Ground-state bootstrap of two coupled Kerr oscillators with one- and two-photon driving

Bosonic modes a and b have, with no cut-off on the number of quanta,
  H = a†²a² − a†a − 3(a†² + a²) + 2b†²b² − 2b†b − 0.5(b† + b) − 0.25(a†b + b†a) + 0.25(a†b† + ab).
Bound its lowest eigenvalue E₀ on both sides.

Bounds, including derived ones, are rounded outwards (lower ones down, upper ones up). Widths and growth factors come from the printed numbers.

Means are taken in a ground state, averaged over complex conjugation, so they are real. The equations of motion are
  [a, H] = 2a†a² − 6a† − a + 0.25b† − 0.25b
  [b, H] = 4b†b² + 0.25a† − 0.25a − 2b − 0.5
Stationarity, ⟨[O, H]⟩ = 0, gives
  O = a: 2⟨a†a²⟩ − 7⟨a⟩ = 0
  O = b: 4⟨b†b²⟩ − 2⟨b⟩ − 0.5 = 0
  O = a²: 4⟨a†a³⟩ − 12⟨a†a⟩ − 0.5⟨ab⟩ + 0.5⟨b†a⟩ − 6 = 0
  O = a†b: −2⟨a†b†a²⟩ + 4⟨b†²ab⟩ + 0.25⟨a²⟩ − 0.25⟨a†a⟩ + 6⟨ab⟩ − ⟨b†a⟩ − 0.25⟨b²⟩ + 0.25⟨b†b⟩ − 0.5⟨a⟩ = 0
  O = ab: 2⟨a†a²b⟩ + 4⟨b†ab²⟩ − 0.25⟨a²⟩ + 0.25⟨a†a⟩ − 3⟨ab⟩ − 6⟨b†a⟩ − 0.25⟨b²⟩ + 0.25⟨b†b⟩ − 0.5⟨a⟩ + 0.25 = 0
No operator lowers the ground energy, so ⟨O†[H, O]⟩ ≥ 0:
  O = a: −2⟨a†²a²⟩ + 6⟨a²⟩ + ⟨a†a⟩ − 0.25⟨ab⟩ + 0.25⟨b†a⟩ ≥ 0
  O = a†: 2⟨a†²a²⟩ − 6⟨a²⟩ + 3⟨a†a⟩ + 0.25⟨ab⟩ − 0.25⟨b†a⟩ − 1 ≥ 0
  O = b: −4⟨b†²b²⟩ − 0.25⟨ab⟩ + 0.25⟨b†a⟩ + 2⟨b†b⟩ + 0.5⟨b⟩ ≥ 0
  O = b†: 4⟨b†²b²⟩ + 0.25⟨ab⟩ − 0.25⟨b†a⟩ + 6⟨b†b⟩ − 0.5⟨b⟩ − 2 ≥ 0
  O = a†a: 12⟨a²⟩ − 0.25⟨ab⟩ + 0.25⟨b†a⟩ ≥ 0
  O = a†b: 2⟨a†²b†a²b⟩ − 4⟨a†b†²ab²⟩ − 0.25⟨a†a²b⟩ + 0.25⟨a†b†a²⟩ − 6⟨b†a²b⟩ + 5⟨a†b†ab⟩ + 0.25⟨b†ab²⟩ − 0.25⟨b†²ab⟩ − 4⟨b†²b²⟩ + 0.5⟨a†ab⟩ − 0.5⟨ab⟩ + 0.25⟨b†a⟩ + ⟨b†b⟩ + 0.5⟨b⟩ ≥ 0

By themselves, squares O†O with O above degree 2 add nothing, since their leading terms can't cancel. They count in the rows that impose both ⟨O†O⟩ ≥ 0 and ⟨O†[H, O]⟩ ≥ 0. The table has the least and greatest ⟨H⟩ that the constraints allow, for all O up to a degree, from exactly checked semidefinite duals. The width between them is relative to 1.11, the best upper bound's gain over the best coherent state, whose energy is about −13.511.

constraints | free moments | lower | upper | width | seconds
squares only | 37 | −14.707 | none | — | 0.05
both, degree 2 | 51 | −14.706 | −6.415 | 7.5 | 0.2
both, degree 3 | 120 | −14.680 | −14.549 | 0.12 | 2
both, degree 4 | 228 | −14.619154 | −14.6160 | 0.0028 | 27

A trial state with 30 oscillator states a mode gives E₀ ≤ −14.619110. With constraints left out at degree 3, each bound's distance from the opposite end of the best interval, [−14.619154, −14.619110], grows by the factor in brackets:

restriction | lower | upper
O above degree 2 only annihilates | −14.699 (×1.3) | −13.971 (×9.2)
O above degree 2 has at most one creation operator | −14.697 (×1.3) | −14.401 (×3.1)
no O above degree 2 mixes modes | −14.697 (×1.3) | −14.432 (×2.7)
⟨O†[H, O]⟩ ≥ 0 only to degree 2, stationarity kept | −14.686 (×1.1) | −14.515 (×1.5)
⟨O†O⟩ only to degree 2 | −14.703 (×1.4) | −12.145 (×35)

With ⟨H⟩ at most the trial state's energy, the constraints bound other means, beside uncertified values.

mean of | certified at degree 3 | an optimum with squares only
a†a | [3.533, 3.607] | 3.60
b†b | [1.044, 1.063] | 1.07
a†²a² | [11.98, 12.27] | 12.15
a† + a | [−3.8, 3.8] | −0.013
a†² + a² | [6.908, 6.990] | 6.96
a†b + b†a | [−2.2, 2.3] | 0.060
a†b† + ab | [−2.3, 2.2] | −0.098
a†b†ab | [3.66, 3.83] | 3.87

The best coherent state, rounded to a = 1.9 and b = 0.8, gives E₀ ≤ −13.498. On the Fock states |1, 1⟩, |3, 1⟩, |3, 2⟩, |5, 1⟩, |7, 1⟩,
  H = [−3, −3√6, 0, 0, 0; −3√6, 1, −0.5√2, −6√5, 0; 0, −0.5√2, 3, 0, 0; 0, −6√5, 0, 13, −3√42; 0, 0, 0, −3√42, 33],
and the vector (0.69, 1, 0.04, 0.72, 0.3) gives E₀ ≤ −13.72. The ratio ⟨a†²a²⟩/⟨a†a⟩² is in [0.920, 0.984], so the number distribution is narrower than Poisson's.